Contact forces on a line: energy bounds for AAABC with masses 1 : 4 : 1

Particles on a continuous line, at zero total momentum, have H = Σpᵢ²/2mᵢ − Σgᵢⱼ δ(xᵢ − xⱼ), with ħ = 1, masses m_A = 1, m_B = 4 and m_C = 1, and couplings g_AA = 0, g_AB = 2, g_AC = 4 and g_BC = −1. Like particles are bosons. Bound the bottom E of the spectrum of AAABC, and test its stability.

Bounds given as decimals are rounded outwards (lower ones down, upper ones up), and decimal values of ε down. Percentages come from the printed numbers.

Pairs. If the kinetic energy is shared out as Σaᵢⱼpᵢⱼ², with pᵢⱼ conjugate to xᵢ − xⱼ, each attractive pair contributes at least −g²/4a. With μ the reduced mass, the naive a = 1/(8μ) drops the pairs' overall motion, and Hall and Post's a = (mᵢ + mⱼ)/(2μΣm) does not. Their optimized version also mixes spectators' momenta into each pᵢⱼ (particles are numbered alphabetically). Percentages are gaps to the best upper bound, relative to its size.
The attractive pairs AB and AC get a = (5/32, 1/4) and E ≥ 3 × (−32/5) + 3 × (−16) = −336/5 (233%), or a = (25/64, 1/4) and E ≥ 3 × (−64/25) + 3 × (−16) = −1392/25 (176%). With p₁₄ = (p₁ − p₄)/2 − (29/130)(p₂ + p₃) − (11/130)p₅ and p₁₅ = (p₁ − p₅)/2 − (6/35)(p₂ + p₃) − (3/70)p₄, the shares can be a = (0.33792, 0.71633), rounded down, and E ≥ −25.63 (27%).

Orderings. Cut space into the orderings of the particles, and split each contact's g into shares y and y′ for the two orderings that meet there. In one ordering, give the particles numbers u that step up by y from left to right. Completing the squares |∂ᵢΨ + 2mᵢuᵢΨ|², with Σmu shifted to 0, absorbs those shares and leaves the energy ε = −2[Σmu² − (Σmu)²/Σm], so E ≥ min ε. One choice is y = g/2. Another is Barta's, 2mᵢuᵢ = −∂ᵢ ln ψ for ψ = exp(−Σκᵢⱼ|xᵢ − xⱼ|) with κ = μg, and then ε is ψ's local energy. Mirror images are counted together.
Here κ = 0 (AA), 8/5 (AB), 2 (AC) and −4/5 (BC).
ordering | ε for y = g/2 | 2mu from ψ | its ε
AAABC | −55/16 | −18/5, −18/5, −18/5, 28/5, 26/5 | −922/25
AAACB | −10 | −18/5, −18/5, −18/5, 34/5, 4 | −1114/25
AABAC | −23 | −18/5, −18/5, 12/5, −2/5, 26/5 | −682/25
AABCA | −35/4 | −18/5, −18/5, 12/5, 6/5, 18/5 | −522/25
AACAB | −71 | −18/5, −18/5, 14/5, 2/5, 4 | −474/25
AACBA | −175/16 | −18/5, −18/5, 14/5, 4/5, 18/5 | −586/25
ABAAC | −20 | −18/5, −4/5, −2/5, −2/5, 26/5 | −506/25
ABACA | −56 | −18/5, −4/5, −2/5, 6/5, 18/5 | −346/25
ACAAB | −47 | −18/5, −6/5, 2/5, 2/5, 4 | −234/25
BAAAC | −15 | −4, −2/5, −2/5, −2/5, 26/5 | −394/25
Halving is limited by AACAB, where u = (0, 0, 2, 4, 5) and E ≥ −2[120 − 26²/8] = −71 (252%). Barta's choice is limited by AAACB, and gives E ≥ −1114/25 (121%).

Best shares. Maximizing min ε, with y + y′ ≥ g at each contact, is a convex problem, whose solution is rounded here. The last column compares its multipliers with the orderings' probabilities in the best one-term trial state, each rounded so that they add up to 1.
ordering | y | ε | probability
AAABC | 0, 0, 2.03, 1.08 | −20.79 | 0.062 / 0.050
AAACB | 0, 0, 3.59, −2.08 | −20.84 | 0.086 / 0.053
AABAC | 0, 1.68, −0.03, 2.27 | −21.00 | 0.105 / 0.087
AABCA | 0, 1.95, 0.08, 1.73 | −20.77 | 0.121 / 0.119
AACAB | 0, 2.18, 0.41, 0.14 | −21.01 | 0.084 / 0.096
AACBA | 0, 2.79, −1.08, 1.86 | −20.90 | 0.135 / 0.123
ABAAC | 1.39, 0.32, 0, 2.66 | −20.80 | 0.115 / 0.112
ABACA | 1.65, 0.05, 1.21, 1.34 | −20.87 | 0.135 / 0.154
ACAAB | 1, 1.82, 0, 0.35 | −20.89 | 0.086 / 0.119
BAAAC | 0.61, 0, 0, 3 | −20.90 | 0.071 / 0.087
So E ≥ −21.01, and with six decimals in y, E ≥ −20.87 (3.5%, 0.1 s).

Upper bounds. The state exp(−Σ c × gap between neighbours) is continuous if each rate c depends only on the two groups that the gap separates, and an ordering then has weight Π1/c, as does its mirror image.
Barta's ψ has c = 18/5 (A|AABC), 4 (B|AAAC), 26/5 (C|AAAB), 36/5 (AA|ABC), 22/5 (AB|AAC), 24/5 (AC|AAB) and 54/5 (BC|AAA), and the weighted mean of its ε gives E ≤ −19.37. Rates (3.8, 4.9, 5.2, 7, 5.4, 5.6, 9.8) give −20.00, and a sum of six such terms gives −20.17 (10 s).

Result. The same method bounds the fragments, whose energies are the break-up thresholds. For the whole cluster, −20.87 ≤ E ≤ −20.17. The thresholds obey E(AAAC) ≥ −13.50, E(AABC) ≥ −12.66, E(AAC) + E(AB) ≥ −10.18 and E(AAB) + E(AC) ≥ −7.24, and the rest are no lower than the last, so AAABC is stable by at least 6.6.